Charge transfer with three strictly correlated electrons on 7 sites of a simple cubic lattice

A finite lattice model has three electrons, at most two per site. The sites are A (0,0,0), B (1,0,0), C (5,1,0), D (5,0,1), E (5,2,1), F (6,2,1), G (5,1,2). The Coulomb pair energy 60/r is rounded to w = 60, 42, 35, 30, 27, 15, 13, 12, 11, 9 at squared distances r² = 1, 2, 3, 4, 5, 17, 21, 26, 30, 41. A pair on one site has w = 90. For 0 ≤ x ≤ 0.9 the mean occupations are ρ = A 0.9 − x, B 1.5 − x, C x, D 0.2, E 0.2, F x, G 0.2. A plan is a mixture of configurations (lists of occupied sites) with these means, and V(x) is the least mean repulsion of any plan.

The pair energies are
   A  B  C  D  E  F  G
A 90 60 12 12 11  9 11
B    90 15 15 13 11 13
C       90 42 42 35 30
D          90 30 27 42
E             90 60 42
F                90 35
G                   90

Lower bounds. For a potential u on the sites, let c be the least of repulsion minus summed u over the 77 configurations. Averaging over a plan gives V(x) ≥ c + Σ u_i ρ_i(x), a line of slope u_C + u_F − u_A − u_B. Each u below is optimal at the stated x, and a configuration that attains c is in brackets.
1. At x = 0, u = (98, 130, 7, 7, 4, 0, 4) has c = 210 − 358 = −148 (ABB) and Σuρ = 286.2 − 221x, so V ≥ 138.2 − 221x.
2. At x = 0.9, u = (0, 5, 60, 48, 73, 64, 44) has c = 65 − 133 = −68 (ACE) and Σuρ = 40.5 + 119x, so V ≥ −27.5 + 119x.
3. Lines 1 and 2 cross at x ≈ 0.49, where u = (29, 61, 10, 2, 7, 3, 0) has c = 87 − 100 = −13 (ABC) and Σuρ = 119.4 − 77x, so V ≥ 106.4 − 77x.
4. Lines 1 and 3 cross at x ≈ 0.22, where u = (34, 66, 7, 7, 4, 0, 4) has c = 87 − 107 = −20 (ABC) and Σuρ = 132.6 − 93x, so V ≥ 112.6 − 93x.
5. Lines 2 and 3 cross at x ≈ 0.68, where u = (26, 31, 8, 0, 14, 9, 6) has c = 84 − 71 = 13 (ABE) and Σuρ = 73.9 − 40x, so V ≥ 86.9 − 40x.
6. Lines 3 and 4 cross at x ≈ 0.39, where u = (33, 65, 7, 6, 4, 0, 4) has c = 87 − 105 = −18 (ABC) and Σuρ = 130 − 91x, so V ≥ 112 − 91x.
7. Lines 3 and 5 cross at x ≈ 0.53, where u = (29, 34, 10, 2, 7, 3, 0) has c = 87 − 73 = 14 (ABC) and Σuρ = 78.9 − 50x, so V ≥ 92.9 − 50x.
8. Lines 2 and 5 cross at x ≈ 0.72, where u = (0, 5, 46, 38, 52, 47, 44) has c = 56 − 93 = −37 (ACF) and Σuρ = 34.3 + 88x, so V ≥ −2.7 + 88x.

Upper bounds. At both ends, and wherever the highest line changes, a plan attains it:
x = 0: 0.4 ABB + 0.2 ABD + 0.2 ABG + 0.1 ABE + 0.1 BBE costs 0.4·210 + 0.2·87 + 0.2·84 + 0.1·84 + 0.1·116 = 138.2.
Lines 1 and 4, x = 25.6/128 = 0.2: 0.2 ABC + 0.2 ABD + 0.2 ABG + 0.2 BBE + 0.1 ABF + 0.1 BBF costs 0.2·87 + 0.2·87 + 0.2·84 + 0.2·116 + 0.1·80 + 0.1·112 = 94.
Lines 4 and 6, x = 0.6/2 = 0.3: 0.3 ABC + 0.2 ABG + 0.2 BBE + 0.2 BDF + 0.1 ABF costs 0.3·87 + 0.2·84 + 0.2·116 + 0.2·53 + 0.1·80 = 84.7.
Lines 6 and 3, x = 5.6/14 = 0.4: 0.2 ABC + 0.2 ABF + 0.2 BCG + 0.2 BDF + 0.1 ABE + 0.1 BBE costs 0.2·87 + 0.2·80 + 0.2·58 + 0.2·53 + 0.1·84 + 0.1·116 = 75.6.
Lines 3 and 7, x = 13.5/27 = 0.5: 0.2 ABE + 0.2 BCF + 0.2 BCG + 0.2 BDF + 0.1 ABC + 0.1 ABF costs 0.2·84 + 0.2·61 + 0.2·58 + 0.2·53 + 0.1·87 + 0.1·80 = 67.9.
Lines 7 and 5, x = 6/10 = 0.6: 0.4 BCF + 0.2 ABE + 0.2 BDF + 0.1 ACG + 0.1 BCG costs 0.4·61 + 0.2·84 + 0.2·53 + 0.1·53 + 0.1·58 = 62.9.
Lines 5 and 8, x = 89.6/128 = 0.7: 0.6 BCF + 0.1 ACG + 0.1 ADE + 0.1 BDE + 0.1 BFG costs 0.6·61 + 0.1·53 + 0.1·53 + 0.1·58 + 0.1·59 = 58.9.
Lines 8 and 2, x = 24.8/31 = 0.8: 0.6 BCF + 0.2 CFG + 0.1 ADE + 0.1 BDE costs 0.6·61 + 0.2·100 + 0.1·53 + 0.1·58 = 67.7.
x = 0.9: 0.5 BCF + 0.2 CFG + 0.1 BCE + 0.1 CDF + 0.1 DEF costs 0.5·61 + 0.2·100 + 0.1·70 + 0.1·104 + 0.1·117 = 79.6.
Mixing neighbouring plans attains it in between, so V is exact throughout. Its greatest sag below its end-to-end chord is 37.74, and relative to that the largest gap was 102% with 2 lines, 15% with 3 or 4 and 6.6% with 5 to 7.

At a kink two potentials are optimal, so their difference stops a combination of counts n from fluctuating:
x | slope | in every optimal plan
0.2 | −221 → −93 | n(AB) = 2
0.3 | −93 → −91 | n(ABD) = 2
0.4 | −91 → −77 | n(CEF) = 1
0.5 | −77 → −50 | n(B) = 1
0.6 | −50 → −40 | 10n(E) + 9n(FG) + n(CD) = 10, and also n(CDE) = 1
0.7 | −40 → 88 | n(AB) = 1
0.8 | 88 → 119 | 21n(E) + 17n(F) + 14n(C) + 10n(D) = 31, and also n(CD) = 1
For any bias b between −221 and −93, V(x) − bx is least at x = 0.2.